Choosing N-representability conditions beyond P, Q and G: 11 electrons in 8 orbitals of the radical CN=N[O] with its N3–O bond stretched to 1.65 Å

The radical CH₃N₂O (SMILES CN=N[O], with its heavy atoms numbered from the left), with its N3–O bond stretched from 1.20 to 1.65 Å. Its heavy atoms lie in the xy plane. Bond lengths in Å: N2–N3 1.22. We keep 11 electrons in 8 atom-centred combinations of ROHF/cc-pVDZ orbitals of the doublet, and freeze the other 20. They are 1 = s(O), 2 = sp(N3), 3 = sp(N3→O), 4 = p(O→N3), 5 = pz(N2), 6 = pz(N3), 7 = pz(O), 8 = p(O).

H = Σ h_pq E_pq + ½ Σ (pq|rs)(E_pq E_rs − δ_qr E_ps), where E_pq = a_p†a_q + b_p†b_q, and a and b annihilate up and down electrons. Our bounds are for this finite model, defined by these rounded integrals, with h_pq = h_qp, (pq|rs) = (qp|rs) = (rs|pq) and all others zero. Repulsion integrals under 6 were replaced by their mean field. All energies are in millihartree.
h11 = −6123, h22 = −4805, h33 = −4847, h44 = −5851, h55 = −3078, h66 = −4513, h77 = −5587, h88 = −5668, h12 = −6, h13 = −86, h14 = −415, h18 = 86, h23 = −417, h24 = −47, h28 = 39, h34 = −217, h38 = 48, h48 = 103, h56 = −143, h57 = 13, h67 = −36
(11|11) = 830, (11|22) = 287, (11|33) = 322, (11|44) = 740, (11|55) = 186, (11|66) = 277, (11|77) = 763, (11|88) = 776, (22|22) = 805, (22|33) = 651, (22|44) = 340, (22|55) = 329, (22|66) = 662, (22|77) = 301, (22|88) = 309, (33|33) = 797, (33|44) = 409, (33|55) = 375, (33|66) = 668, (33|77) = 342, (33|88) = 345, (44|44) = 853, (44|55) = 223, (44|66) = 334, (44|77) = 727, (44|88) = 739, (55|55) = 735, (55|66) = 385, (55|77) = 195, (55|88) = 196, (66|66) = 729, (66|77) = 295, (66|88) = 295, (77|77) = 793, (77|88) = 725, (88|88) = 820
(14|14) = 119, (17|17) = 149, (18|18) = 151, (23|23) = 78, (26|26) = 97, (34|34) = 11, (36|36) = 46, (47|47) = 49, (48|48) = 50, (56|56) = 7, (78|78) = 40
(11|13) = 16, (11|14) = −44, (11|23) = 41, (11|24) = −21, (11|28) = 14, (11|34) = −11, (11|48) = −11, (11|67) = −8, (22|12) = −14, (22|13) = −19, (22|14) = 41, (22|18) = −27, (22|24) = 13, (22|28) = −6, (22|34) = −9, (22|38) = −7, (22|48) = −16, (22|56) = −18, (33|12) = −13, (33|13) = −26, (33|14) = 59, (33|18) = −14, (33|23) = 62, (33|24) = 11, (33|28) = −6, (33|34) = 6, (33|48) = −9, (33|56) = −13, (44|13) = 9, (44|14) = 78, (44|23) = 56, (44|24) = −19, (44|28) = 7, (44|34) = 6, (44|48) = −12, (55|13) = −10, (55|14) = 19, (55|23) = −16, (55|24) = 7, (55|34) = −13, (55|56) = −11, (66|12) = −13, (66|13) = −23, (66|14) = 42, (66|18) = −15, (66|23) = 18, (66|24) = 11, (66|34) = −6, (66|48) = −8, (66|56) = −9, (66|67) = −7, (77|13) = 10, (77|14) = 26, (77|23) = 44, (77|24) = −18, (77|28) = 10, (77|48) = −12, (77|67) = −6, (88|13) = 10, (88|14) = 26, (88|18) = −7, (88|23) = 45, (88|24) = −18, (88|28) = 12, (88|48) = −15
(12|14) = −7, (12|18) = 6, (13|14) = −9, (14|23) = 12, (14|34) = 13, (17|26) = 9, (17|36) = 8, (17|47) = 32, (18|48) = 32, (23|34) = 11, (25|26) = −9, (26|36) = 23, (26|47) = 7, (36|47) = 7

How cheaply can we bound the energy E of the lowest doublet to within 0.7? The variational 2-RDM (two-electron reduced density matrix) lower bound, or bootstrap, is a semidefinite program. Its unknowns are the one- and two-body moments (expectation values), and it minimizes ⟨H⟩ under conditions that the true state meets. The moments that it finds, the minimizer, need not be those of any state. They can be taken real, and averaged over spin rotations and the changes of orbitals' signs that leave H unchanged. For an open shell, averaging over rotations makes the program smaller but the bound weaker. We start with the sum rules ⟨N⟩ = 11, ⟨E_pq N⟩ = 11⟨E_pq⟩ and ⟨S²⟩ = ¾, and with ⟨O†O⟩ ≥ 0 for every O that removes two electrons (the P condition), adds two (Q) or moves one (G). At each step we try further conditions, going on to larger ones, up to a limit, if none gains much. We shortlist them by their results, and from that list keep the cheapest that meets the target, or else the cheapest that gains at least nine tenths as much as the best.

For orbital 1, say, α1 = a1†a1, β1 = b1†b1, α1′ = 1 − α1, n1 = E11, m1 = 2 − n1, q1 = n1 − 1, S1 is its spin, and z1 and s1 project on zero and single occupation. A configuration lists the number of electrons in each orbital. The upper bound comes from a trial state, here the lowest doublet eigenvector, at −32962.83. Its main configurations, with their weights rounded down, are 22111121 42.0%, 22021121 13.6%, 22112021 9.1%, 22110221 8.6%, 22201121 5.9%, 22020221 3.5%. Numbers are computed in floating point unless they are called proved. Proved bounds are rounded outwards. Unproved energies and gains can be off by 1 in their last digit, as we round them so that they add up. Working uses the printed numbers, an expectation value given without working uses the unrounded moments, and a 0 may be a small number rounded.

Step 1. P, Q and G give −32978.97, which leaves a gap of 16.14. We show a few of the moments, rounded, in units of 10⁻³. We mostly pick ones that differ a lot from the trial state's, or that a test below depends on.
moment | meaning | trial state | minimizer
m7 | holes in pz(O) | 52 | 133
q8 | excess electrons in p(O) | 58 | 134
s5 | pz(N2) singly occupied | 700 | 712
S3·S6 | spin correlation of sp(N3→O) and pz(N3) | 22 | 46
E67 | an electron from pz(O) to pz(N3) | 200 | 240
E65m5 | an electron from pz(N2) to pz(N3), times holes in pz(N2) | 434 | 415
E43E67 | electrons from sp(N3→O) to p(O→N3) and from pz(O) to pz(N3) | 249 | 339
Against the trial state, the minimizer changes the terms of H that move no electrons by −13.8. Among the others, it saves most on moving an electron from pz(O) to pz(N3) (−5.1), then an electron from sp(N3) to sp(N3→O) (−2.8), then a pair from sp(N3) to pz(N3) (−2.0).

Erdahl's T1 condition is ⟨O†O + OO†⟩ ≥ 0 for any sum O of products of three annihilators. The three-body terms cancel. T2 is like T1, but for products of a creator followed by two annihilators. The negative eigenvalues of the whole T1 matrix, over spin orbitals, add up to −243 in those units, with most weight on products of the orbitals 456 (11%), 348 (7%), 356 (7%) and 346 (5%). Those of T2 add up to −1794, led by 3†56 (3%), 3†34 (2%), 4†34 (2%) and 6†56 (2%).

To find the numbered tests, we scan thousands of simple inequalities at the minimizer, and pick a few that it breaks, favouring short ones with a large estimated gain.

(1) This tests the amplitude for moving an electron from pz(N2) to pz(N3) with the T1 operators u = a5b5a6, v = a5a6b6 and w = a2b2a5, writing (u,v) for ⟨u†v + vu†⟩.
(u,u) = ⟨α5β5α6 + α5′β5′α6′⟩ = ⟨½ − ½ s5 + ½ q5q6⟩ = 500 − ½(712) + ½(−268) = 10
(v,v) = ⟨α5α6β6 + α5′α6′β6′⟩ = ⟨½ − ½ s6 + ½ q5q6⟩ = 500 − ½(674) + ½(−268) = 29
(w,w) = ⟨α2β2α5 + α2′β2′α5′⟩ = ⟨½ − ½ m2 + ½ q5 + z2 − ½ m2q5⟩ = 500 − ½(87) + ½(23) + 8 − ½(4) = 474
(u,v) = ⟨b6†b5 − b6†b5α5 − b6†b5α6⟩ = ⟨−½ E65n6 + ½ E65m5⟩ = −½(446) + ½(415) = −15.5
(u,w) = ⟨−a6†b5†b2a2⟩ = ⟨−½ E52E62⟩ = −½(73) = −36.5
(v,w) = ⟨a6†b6†b2a2⟩ = ⟨½ E62²⟩ = ½(−45) = −22.5
For O = 10u + 6v + w, (O,O) = 100(10) + 36(29) + 474 + 120(−15.5) + 20(−36.5) + 12(−22.5) = −342, which is impossible. The trial state gives 140.

(2) This tests the amplitude for moving two electrons from sp(N3→O) and pz(O) to p(O→N3) and pz(N3) with the T2 operators u = a3†a5a6, v = a4†a5a7 and w = b3†b5a6.
(u,u) = ⟨α3′α5α6 + α3α5′α6′⟩ = ⟨¼ − ¼ q3q5 − ¼ q3q6 + ¼ q5q6 − ⅓ S3·S5 − ⅓ S3·S6 + ⅓ S5·S6⟩ = 250 − ¼(15) − ¼(−51) + ¼(−268) − ⅓(−42) − ⅓(46) + ⅓(−489) ≈ 27.7
(v,v) = ⟨α4′α5α7 + α4α5′α7′⟩ = ⟨¼ − ¼ q4 + ¼ q5 − ¼ q4q5 + ¼ q4m7 − ¼ q5m7 − ⅓ S4·S5 − ⅓ S4·S7 + ⅓ S5·S7⟩ = 250 − ¼(137) + ¼(23) − ¼(−12) + ¼(52) − ¼(19) − ⅓(40) − ⅓(10) + ⅓(−41) ≈ 202
(w,w) = ⟨β3′β5α6 + β3β5′α6′⟩ = ⟨¼ − ¼ q3q5 − ¼ q3q6 + ¼ q5q6 − ⅓ S3·S5 + ⅓ S3·S6 − ⅓ S5·S6⟩ = 250 − ¼(15) − ¼(−51) + ¼(−268) − ⅓(−42) + ⅓(46) − ⅓(−489) ≈ 384
(u,v) = ⟨−a4†a6†a7a3⟩ = ⟨−⅙ E43E67 + ⅙ E63E47⟩ = −⅙(339) + ⅙(−135) = −79
(u,w) = ⟨a3†b5†b3a5⟩ = ⟨−⅔ S3·S5⟩ = −⅔(−42) = 28
(v,w) = 0
For O = 13u + 5v − w, (O,O) = 169(27.7) + 25(202) + 384 + 130(−79) − 26(28) − 10(0) ≈ −883, which is impossible. The trial state gives 782.

T2′ extends T2 by letting each of its two squares add its own single annihilators, on any of the same orbitals, to O. Braces limit O to some orbitals. Three sets in braces give the orbitals for each of O's three factors. Doublet or quartet limits O to that spin. We can ask that a few orbitals have a positive reduced density matrix, with only the electron numbers and spins that the other orbitals can complete. Its higher moments are new unknowns, shared with any other condition on those orbitals.
A condition's cost is its number of Lagrange multipliers: one for an equation or inequality, and r(r + 1)/2 for each spin block with r rows, which makes 6304 for P, Q and G. Its least eigenvalue is that of its matrix at the current minimizer, in the moments' units, with a row for each distinct product of operators. Its gain is the rise in the bound when we add it and solve again. A density matrix has a row for each allowed state. Higher moments are chosen to make the least eigenvalue as large as possible, even where kept conditions share them.
To search for good orbitals for a type of condition, we estimate the gains of many choices, solve with up to three of the most promising, and list the best. Other candidates may just take the orbitals of a numbered test. In all we solve with 13 conditions, and list 8.
condition | cost | least eigenvalue | gain
(2) with any coefficients | 6 | −4.8 | 0.42
T1 on {2,5,6} | 37 | −2.8 | 0.35
quartet T2 on {3,4,5,6}†{4,6,7}{5,6,7} | 300 | −6.6 | 0.85
quartet T2 on {2,3,4,8} | 300 | −8.0 | 0.78
(1) for every choice of orbitals | 336 | – | 0.34
T2′ on {3,4,8} | 606 | −12 | 0.77
density matrix of {2,3,4,8} | 847 | −0.45 | 2.69
T1 on {2,5,6,7,8} | 875 | −7.3 | 1.31
We keep the density matrix of {2,3,4,8}, and the gap falls to 13.45.

Step 2.
moment | meaning | trial state | minimizer
m7 | holes in pz(O) | 52 | 134
q8 | excess electrons in p(O) | 58 | 139
m7q8 | holes in pz(O) times excess electrons in p(O) | 8 | 81
E67 | an electron from pz(O) to pz(N3) | 200 | 242
E43E67 | electrons from sp(N3→O) to p(O→N3) and from pz(O) to pz(N3) | 249 | 341

The negative eigenvalues of T1 add up to −213, led by 456 (13%), 356 (8%), 568 (7%) and 567 (6%). Those of T2 add up to −1513, led by 3†56 (3%), 6†56 (3%), 7†56 (3%) and 5†56 (2%).

(3) An odd number of electrons in pz(N2), pz(N3), pz(O) and p(O) leaves a net spin. With Y = q5 + q6 − m7 + q8 and T = S5 + S6 + S7 − S8, Y + 2Tz is odd, so its square is at least 1, and averaging over rotations gives 3Y² + 4T² ≥ 3.
⟨Y²⟩ = ⟨3 + m7 − s5 − s6 + 2 z7 − s8 + 2 q5q6 − 2 q5m7 + 2 q5q8 − 2 q6m7 + 2 q6q8 − 2 m7q8⟩ = 3000 + 134 − 712 − 676 + 2(2) − 850 + 2(−269) − 2(19) + 2(1) − 2(57) + 2(21) − 2(81) = 92
⟨T²⟩ = ⟨¾ s5 + ¾ s6 + ¾ s7 + ¾ s8 + 2 S5·S6 + 2 S5·S7 − 2 S5·S8 + 2 S6·S7 − 2 S6·S8 − 2 S7·S8⟩ = ¾(712) + ¾(676) + ¾(131) + ¾(850) + 2(−489) + 2(−42) − 2(−3) + 2(−23) − 2(7) − 2(9) ≈ 643
⟨3Y² + 4T² − 3⟩ = 3(92) + 4(643) − 3000 = −152, which is impossible. The trial state gives 46. Mixing in 152/198 ≈ 77% of the trial state would repair it, so alone it can close at most that much of the gap.

(4) This tests the amplitude for moving two electrons from sp(N3→O) and pz(O) to p(O→N3) and pz(N3) with the T1 operators u = b4a5a6, v = b3a5a7 and w = a4b5a6.
(u,u) = ⟨β4α5α6 + β4′α5′α6′⟩ = ⟨¼ + ¼ q4q5 + ¼ q4q6 + ¼ q5q6 − ⅓ S4·S5 − ⅓ S4·S6 + ⅓ S5·S6⟩ = 33
(v,v) = ⟨β3α5α7 + β3′α5′α7′⟩ = ⟨¼ + ¼ q3 + ¼ q5 + ¼ q3q5 − ¼ q3m7 − ¼ q5m7 − ⅓ S3·S5 − ⅓ S3·S7 + ⅓ S5·S7⟩ = 239
(w,w) = ⟨α4β5α6 + α4′β5′α6′⟩ = ⟨¼ + ¼ q4q5 + ¼ q4q6 + ¼ q5q6 − ⅓ S4·S5 + ⅓ S4·S6 − ⅓ S5·S6⟩ = 328
(u,v) = ⟨a6†b4†b3a7⟩ = ⟨⅓ E43E67 + ⅙ E63E47⟩ = 92
(u,w) = ⟨−a4†b5†b4a5⟩ = ⟨⅔ S4·S5⟩ = 25
(v,w) = 0
For O = 14u − 5v − w, (O,O) = 196(33) + 25(239) + 328 − 140(92) − 28(25) + 10(0) = −809, which is impossible. The trial state gives 895.

(5) This tests the amplitude for moving two electrons from sp(N3→O) and pz(O) to p(O→N3) and pz(N3) with the T2 operators u = b3†a5a6, v = b4†a5a7 and w = b8†a5a6.
(u,u) = ⟨β3′α5α6 + β3α5′α6′⟩ = ⟨¼ − ¼ q3q5 − ¼ q3q6 + ¼ q5q6 + ⅓ S3·S5 + ⅓ S3·S6 + ⅓ S5·S6⟩ = 31.2
(v,v) = ⟨β4′α5α7 + β4α5′α7′⟩ = ⟨¼ − ¼ q4 + ¼ q5 − ¼ q4q5 + ¼ q4m7 − ¼ q5m7 + ⅓ S4·S5 + ⅓ S4·S7 + ⅓ S5·S7⟩ = 235.5
(w,w) = ⟨α5α6β8′ + α5′α6′β8⟩ = ⟨¼ + ¼ q5q6 − ¼ q5q8 − ¼ q6q8 + ⅓ S5·S6 + ⅓ S5·S8 + ⅓ S6·S8⟩ = 15.5
(u,v) = ⟨−a6†b4†b3a7⟩ = ⟨−⅓ E43E67 − ⅙ E63E47⟩ = −91.6
(u,w) = ⟨b8†b3 − b8†b3α5 − b8†b3α6⟩ = ⟨−⅙ E83 − ⅓ E83q5 − ⅓ E83q6 − ⅙ E53E85 − ⅙ E63E86⟩ = −2.8
(v,w) = ⟨−a6†b4†b8a7⟩ = ⟨−⅙ E47E68 − ⅓ E67E48⟩ = −4
For O = 5u + 2v + w, (O,O) = 25(31.2) + 4(235.5) + 15.5 + 20(−91.6) + 10(−2.8) + 4(−4) = −138.5, which is impossible. The trial state gives 121. So alone it can close at most 138.5/259.5 ≈ 53% of the gap.

We solve with 23 conditions, and list 12. From a long list like this one we also drop some at random, but never the best of all.
condition | cost | least eigenvalue | gain
(3) alone | 1 | – | 0.12
(5) alone | 1 | – | 0.25
(4) with any coefficients | 6 | −3.9 | 0.17
(5) with any coefficients | 6 | −4.7 | 0.26
T1 on {5}{3,4}{6,7} | 46 | −7.5 | 0.38
quartet T2 on {5,6}†{3,5,6,7}{4,5,6,7} | 210 | −5.5 | 0.33
quartet T2 on {3,5,6,7} | 300 | −6.9 | 0.57
density matrix of {5,6,7,8} | 847 | −0.36 | 1.82
density matrix of {2,3,5,6} | 847 | −0.19 | 1.55
T1 on {2,5,6,7,8} | 875 | −10 | 1.35
T1 on {2,3,4,5,6,7} | 2695 | −13 | 2.41
T2 on {2,3,4,5,6,8}†{5,6}{3,5,6,7} | 3093 | −19 | 3.00
We keep T2 on {2,3,4,5,6,8}†{5,6}{3,5,6,7}, and the gap falls to 10.45.

Step 3. The unit is now 10⁻⁴.
moment | meaning | trial state | minimizer
m7 | holes in pz(O) | 521 | 1044
q8 | excess electrons in p(O) | 578 | 1148
s8 | p(O) singly occupied | 9320 | 8748
E32 | an electron from sp(N3) to sp(N3→O) | 162 | 221
E67 | an electron from pz(O) to pz(N3) | 1997 | 2258

The negative eigenvalues of T1 add up to −761, led by 556 (7%), 234 (6%), 557 (5%) and 236 (5%). Those of T2 add up to −6955, led by 6†56 (3%), 5†56 (2%), 7†56 (2%) and 6†55 (2%).

We solve with 20 conditions, and list 12.
condition | cost | least eigenvalue | gain
quartet T2 on {1,3,4,8} | 300 | −1.5 | 0.01
density matrix of {2,5,6,7} | 847 | −2.5 | 1.36
quartet T2 on {3,4,5,6,7}†{2,4,5,6,7}{3,4,5,6,7} | 2850 | −26 | 0.17
T2′ on {2,5,6,7} | 2928 | −96 | 0.52
quartet T2 on {2,3,4,5,6,8} | 4095 | −29 | 0.43
T1 on {2,3,4,5,6,7,8} | 6958 | −47 | 0.97
quartet T2 on {2,3,4,5,6,7}†{2,3,4,5,6,7}{3,4,5,6,7,8} | 8001 | −42 | 0.95
quartet T2 on {1,2,3,4,5,6,7,8}†{2,4,5,6,7,8}{3,4,5,6,7,8} | 14196 | −47 | 1.64
all of T1 | 15792 | −57 | 1.31
T2′ on {2,3,4,5,6,7,8}†{3,5,6}{2,4,5,7} | 18403 | −133 | 1.54
quartet T2 | 25200 | −50 | 2.21
T2′ on {2,3,4,5,6,7,8}†{2,3,4,6}{3,4,5,7,8} | 42651 | −119 | 5.00
We keep T2′ on {2,3,4,5,6,7,8}†{2,3,4,6}{3,4,5,7,8}, and the gap falls to 5.45.

Step 4.
moment | meaning | trial state | minimizer
q8 | excess electrons in p(O) | 578 | 903
s5 | pz(N2) singly occupied | 7004 | 7039
s8 | p(O) singly occupied | 9320 | 8995
E67 | an electron from pz(O) to pz(N3) | 1997 | 2163
E65m5 | an electron from pz(N2) to pz(N3), times holes in pz(N2) | 4344 | 4262
Against the trial state, the minimizer changes the terms of H that move no electrons by +0.8. Among the others, it saves most on moving an electron from pz(O) to pz(N3) (−2.1), then an electron from s(O) to sp(N3→O) (−1.7), then an electron from sp(N3) to sp(N3→O) (−1.5).

The negative eigenvalues of T2 add up to −1150, led by 6†56 (4%), 5†56 (3%), 6†55 (3%) and 7†56 (3%).

(6) This tests the amplitude for moving an electron from pz(N2) to pz(N3) with the T1 operators u = a5b5a6, v = a5a6b6, w = a2b2a5 and x = a5b5a7.
(u,u) = ⟨α5β5α6 + α5′β5′α6′⟩ = ⟨½ − ½ s5 + ½ q5q6⟩ = 91
(v,v) = ⟨α5α6β6 + α5′α6′β6′⟩ = ⟨½ − ½ s6 + ½ q5q6⟩ = 243
(w,w) = ⟨α2β2α5 + α2′β2′α5′⟩ = ⟨½ − ½ m2 + ½ q5 + z2 − ½ m2q5⟩ = 4724
(x,x) = ⟨α5β5α7 + α5′β5′α7′⟩ = ⟨½ + ½ q5 − ½ s5 − ½ q5m7⟩ = 1480
(u,v) = ⟨b6†b5 − b6†b5α5 − b6†b5α6⟩ = ⟨−½ E65n6 + ½ E65m5⟩ = −135
(u,w) = ⟨−a6†b5†b2a2⟩ = ⟨−½ E52E62⟩ = −263
(u,x) = ⟨−a6†a7 + a6†a7α5 + a6†a7β5⟩ = ⟨½ E67q5⟩ = 306
(v,w) = ⟨a6†b6†b2a2⟩ = ⟨½ E62²⟩ = −172
(v,x) = ⟨−a6†b6†b5a7⟩ = ⟨−½ E65E67⟩ = −473
(w,x) = ⟨−a7†b5†b2a2⟩ = ⟨−½ E52E72⟩ = 57
For O = 15u + 7v + w − x, (O,O) = 225(91) + 49(243) + 4724 + 1480 + 210(−135) + 30(−263) − 30(306) + 14(−172) − 14(−473) − 2(57) = −2734, which is impossible. The trial state gives 899. So alone it can close at most 2734/3633 ≈ 75% of the gap.

We solve with 5 conditions, and list 4.
condition | cost | least eigenvalue | gain
(6) alone | 1 | – | 0.09
density matrix of {2,5,6,7} | 847 | −0.56 | 0.38
T2′ on {1,2,3,4,8} | 10455 | −18 | 0.34
quartet T2 | 25200 | −11 | 0.33
We keep the density matrix of {2,5,6,7}, and the gap falls to 5.07.

Step 5.
moment | meaning | trial state | minimizer
m7 | holes in pz(O) | 521 | 743
q8 | excess electrons in p(O) | 578 | 846
s8 | p(O) singly occupied | 9320 | 9051
E31 | an electron from s(O) to sp(N3→O) | −48 | 1
E67 | an electron from pz(O) to pz(N3) | 1997 | 2124

The negative eigenvalues of T2 add up to −1085, led by 6†56 (3%), 7†56 (2%), 1†16 (2%) and 5†56 (2%).

We solve with 5 conditions, and list 4.
condition | cost | least eigenvalue | gain
density matrix of {1,3,4,8} | 847 | −0.24 | 0.36
T2′ on {1,2,3,4,8} | 10455 | −19 | 0.35
quartet T2 | 25200 | −10 | 0.33
T2′ on {1,2,3,4,7,8} | 30201 | −28 | 0.78
We keep T2′ on {1,2,3,4,7,8}, and the gap falls to 4.29.

In one more step we solve with 6 conditions, but the one that we would keep narrows the gap by only 5%. We stop without it.

These five additions cost 77639, and fall short of the target. Leaving out each addition in turn would lose 0.05, 0.02, 3.09, 0.41 and 0.78. For comparison, P, Q and G would leave 11.26 with all of T1 at a cost of 15792, or 1.17 with all of T2′ at a cost of 164856.

For the member of the multiplet with Sz = S, which S₊ annihilates, instead of the average over rotations, P, Q and G alone would cost 18200 and leave an energy gap of 10.57.

For the conditions that we kept, the Lagrange multipliers write H as a constant plus terms with nonnegative expectation values (a sum-of-squares certificate, too long to print). Rounding them and the trial state, checking in exact arithmetic and rounding the result outwards proves −32967.12 ≤ E ≤ −32962.82.
Evaluating the certificate in the trial state shows where the remaining gap is, rounded so as to add up: 0.05 in P, 0.51 in Q, 1.12 in G, 0.13 in the density matrix of {2,3,4,8}, 0.07 in T2 on {2,3,4,5,6,8}†{5,6}{3,5,6,7}, 1.65 in T2′ on {2,3,4,5,6,7,8}†{2,3,4,6}{3,4,5,7,8}, 0.19 in the density matrix of {2,5,6,7} and 0.57 in T2′ on {1,2,3,4,7,8}.